Order of two Bloch levels at Γ in a tetragonal lattice with space group P4₂2₁2

A particle in the infinite continuum has H = −∇² + V, with

V = 0.4 C₁ − 0.5 C₂ + 0.2 C₃
C₁ = cos x cos z + cos y cos z
C₂ = sin x sin y cos z
C₃ = cos x sin 4z − cos y sin 4z

The coordinates are the phases bᵢ·r of the cell's reciprocal basis, so ∇² = ∂x² + ∂y² + 0.25∂z², with energies in units of ħ²b₁²/2m. Reciprocal vectors G = (h, j, l) have integer entries, and |G|² = h² + j² + 0.25l².

At Bloch vector k = (0, 0, 0), sector A is even under (x, y, z) → (−y, −x, −z), and odd under (−x + π, y + π, −z + π). Sector B is even under (−x + π, y + π, −z + π), and odd under (y, x, −z). Bound their lowest levels, E_A and E_B, and Δ = E_B − E_A.

Bounds are rounded outwards (lower ones down, upper ones up). Percentages, and bounds on Δ for this V, come from the printed numbers.

Term by term V ≥ −(0.4×2 + 0.5×1 + 0.2×2) = −1.7, and subdividing the cell proves V ≥ v = −0.821.

Sector A has symmetrized waves of kinetic energy 0.25, 1, 1.25, …, of which eleven are needed.

function | kinetic energy t | mean square
f₁ = cos z | 0.25 | 1/2
f₂ = cos x + cos y | 1 | 1
f₃ = sin x sin y | 2 | 1/4
f₄ = cos x cos 2z + cos y cos 2z | 2 | 1/2
f₅ = cos x cos y cos z | 2.25 | 1/8
f₆ = sin x sin y cos 2z | 3 | 1/8
f₇ = cos x sin 3z − cos y sin 3z | 3.25 | 1/2
f₈ = cos 2x cos z + cos 2y cos z | 4.25 | 1/2
f₉ = sin 2x sin y cos z + sin x sin 2y cos z | 5.25 | 1/4
f₁₀ = cos x sin 5z − cos y sin 5z | 7.25 | 1/2
f₁₁ = cos 2x sin 4z − cos 2y sin 4z | 8 | 1/2

C₁f₁ = (1/2) f₂ + (1/2) f₄
C₂f₁ = (1/2) f₃ + (1/2) f₆
C₃f₁ = (1/2) f₇ + (1/2) f₁₀
Vf₁ = 0.2 f₂ − 0.25 f₃ + 0.2 f₄ − 0.25 f₆ + 0.1 f₇ + 0.1 f₁₀
C₁f₂ = f₁ + 2 f₅ + (1/2) f₈
C₂f₂ = (1/2) f₉
C₃f₂ = (1/2) f₁₁
Vf₂ = 0.4 f₁ + 0.8 f₅ + 0.2 f₈ − 0.25 f₉ + 0.1 f₁₁

So f₁ has energy θ = 0.25, and squared couplings (after normalization) w₂ = 0.2²×2 = 0.08, w₃ = 0.25²/2 = 0.03125, w₄ = 0.2² = 0.04, w₆ = 0.25²/4 = 0.015625, w₇ = 0.1² = 0.01 and w₁₀ = 0.1² = 0.01. Orthogonal to f₁ and f₂, H ≥ t + v ≥ 1.25 − 0.821 = 0.429. So E = 0.078 is a lower bound if the Schur complement of H − E on f₁ and f₂ is nonnegative. Each other function lowers that by at most the product of its couplings over t + v − E, which leaves 1/2 × [[a, b], [b, c]], with
a = 0.172 − 0.07125/1.101 − 0.015625/2.101 − 0.01/2.351 − 0.01/6.351 ≥ 0.094
c = 1.844 − 0.16/1.351 − 0.04/3.351 − 0.03125/4.351 − 0.01/7.101 ≥ 1.705
b = 0.4
As a > 0 and ac ≥ b², E_A ≥ 0.078. From above, f₁ + u f₂ has energy (0.25 + 0.8 u + 2 u²)/(1 + 2 u²), and u = −0.24 gives E_A ≤ 0.156.

Sector B starts at t = 0.25, 1.25, 2, …, of which 14 are needed.

function | t | mean square
g₁ = sin z | 0.25 | 1/2
g₂ = cos x sin 2z + cos y sin 2z | 2 | 1/2
g₃ = cos x cos y sin z | 2.25 | 1/8
g₄ = sin 3z | 2.25 | 1/2
g₅ = sin x sin y sin 2z | 3 | 1/8
g₆ = cos x cos 3z − cos y cos 3z | 3.25 | 1/2
g₇ = cos 2x sin z + cos 2y sin z | 4.25 | 1/2
g₈ = cos x cos y sin 3z | 4.25 | 1/8
g₉ = cos 2x cos 2z − cos 2y cos 2z | 5 | 1/2
g₁₀ = sin 2x sin y sin z + sin x sin 2y sin z | 5.25 | 1/4
g₁₁ = cos 2x sin 3z + cos 2y sin 3z | 6.25 | 1/2
g₁₂ = sin 2x sin y sin 3z + sin x sin 2y sin 3z | 7.25 | 1/4
g₁₃ = cos x cos 5z − cos y cos 5z | 7.25 | 1/2
g₁₄ = cos 2x cos 6z − cos 2y cos 6z | 13 | 1/2

C₁g₁ = (1/2) g₂
C₂g₁ = (1/2) g₅
C₃g₁ = (1/2) g₆ − (1/2) g₁₃
Vg₁ = 0.2 g₂ − 0.25 g₅ + 0.1 g₆ − 0.1 g₁₃
C₁g₂ = (1/2) g₁ + g₃ + (1/2) g₄ + (1/4) g₇ + g₈ + (1/4) g₁₁
C₂g₂ = (1/4) g₁₀ + (1/4) g₁₂
C₃g₂ = (1/4) g₉ − (1/4) g₁₄
Vg₂ = 0.2 g₁ + 0.4 g₃ + 0.2 g₄ + 0.1 g₇ + 0.4 g₈ + 0.05 g₉ − 0.125 g₁₀ + 0.1 g₁₁ − 0.125 g₁₂ − 0.05 g₁₄

Here θ = 0.25, and w₂ = 0.2² = 0.04, w₅ = 0.25²/4 = 0.015625, w₆ = 0.1² = 0.01 and w₁₃ = 0.1² = 0.01. Keeping g₁ and g₂, with E = 0.2124 below 1.25 − 0.821:
a = 0.0376 − 0.015625/1.9666 − 0.01/2.2166 − 0.01/6.2166 ≥ 0.02353
c = 1.7876 − 0.08/1.2166 − 0.05/3.2166 − 0.0025/3.9666 − 0.0078125/4.2166 − 0.01/5.2166 − 0.0078125/6.2166 − 0.0025/11.9666 ≥ 1.70043
b = 0.2
As a > 0 and ac ≥ b², E_B ≥ 0.2124. From above, g₁ + u g₂ has energy (0.25 + 0.4 u + 2 u²)/(1 + u²), and u = −0.11 gives E_B ≤ 0.2275.

So far 0.0564 ≤ Δ ≤ 0.1495, which already puts A lower. Now let P project on a sector's n functions of least kinetic energy, listed above or not. Ritz's upper bound ignores the rest. Schur's lower bound keeps the couplings to them, but lowers V to −0.821 among them. Aronszajn's lowers W = V + 0.821 ≥ 0 to WP(PWP)⁻¹PW, and also bounds the second level, which Temple's inequality needs.

sector | n | Ritz (upper) | Schur | Aronszajn | Temple | (upper − best lower)/splitting | time
A | 1 | 0.25 | −0.11 | −0.04 | −0.80 | 261% | 5 ms
A | 3 | 0.156 | 0.078 | 0.086 | 0.016 | 63% | 5 ms
A | 7 | 0.116 | 0.102 | 0.102 | 0.073 | 13% | 5 ms
A | 16 | 0.1066 | 0.1050 | 0.1050 | 0.0963 | 1.4% | 7 ms
A | 36 | 0.1052303 | 0.1052205 | 0.1052206 | 0.1051043 | 0.0087% | 10 ms
A | 81 | 0.10522133 | 0.10522113 | 0.10522113 | 0.10521720 | 0.00018% | 23 ms
B | 1 | 0.250 | 0.195 | 0.198 | −0.173 | 47% | 4 ms
B | 3 | 0.228 | 0.212 | 0.212 | 0.188 | 14% | 5 ms
B | 7 | 0.2181 | 0.2161 | 0.2161 | 0.2069 | 1.8% | 5 ms
B | 18 | 0.2179 | 0.2162 | 0.2162 | 0.2077 | 1.5% | 7 ms
B | 40 | 0.2164060 | 0.2163978 | 0.2163979 | 0.2163052 | 0.0073% | 10 ms
B | 88 | 0.21639858 | 0.21639835 | 0.21639835 | 0.21639411 | 0.00021% | 23 ms

Hence 0.11117702 ≤ Δ ≤ 0.11117745, and A is lower. Among all the levels at this k (uncertified), E_A is band 2 and E_B is band 3.

First-order perturbation theory gives Δ = 0, missing the splitting. Second order gives 0.25 − 0.08/0.75 − 0.07125/1.75 − 0.015625/2.75 − 0.01/3 − 0.01/7 ≈ 0.09218 for A, which is provably too low, by about 12% of |Δ|. For B it gives 0.25 − 0.04/1.75 − 0.015625/2.75 − 0.01/3 − 0.01/7 ≈ 0.21670, which is provably too high, by about 0.27% of |Δ|.

By Hellmann–Feynman, ⟨C⟩ is a level's slope in that term's amplitude. Every term has mean 0 in f₁ and g₁. The means in the converged states are uncertified, and the last column is proved.

term | mean in state A | in state B | Δ without the term
C₁ | −0.55 | −0.12 | [0.0176, 0.0177]
C₂ | 0.08 | 0.02 | [0.0968, 0.0969]
C₃ | −0.04 | −0.05 | [0.112, 0.113]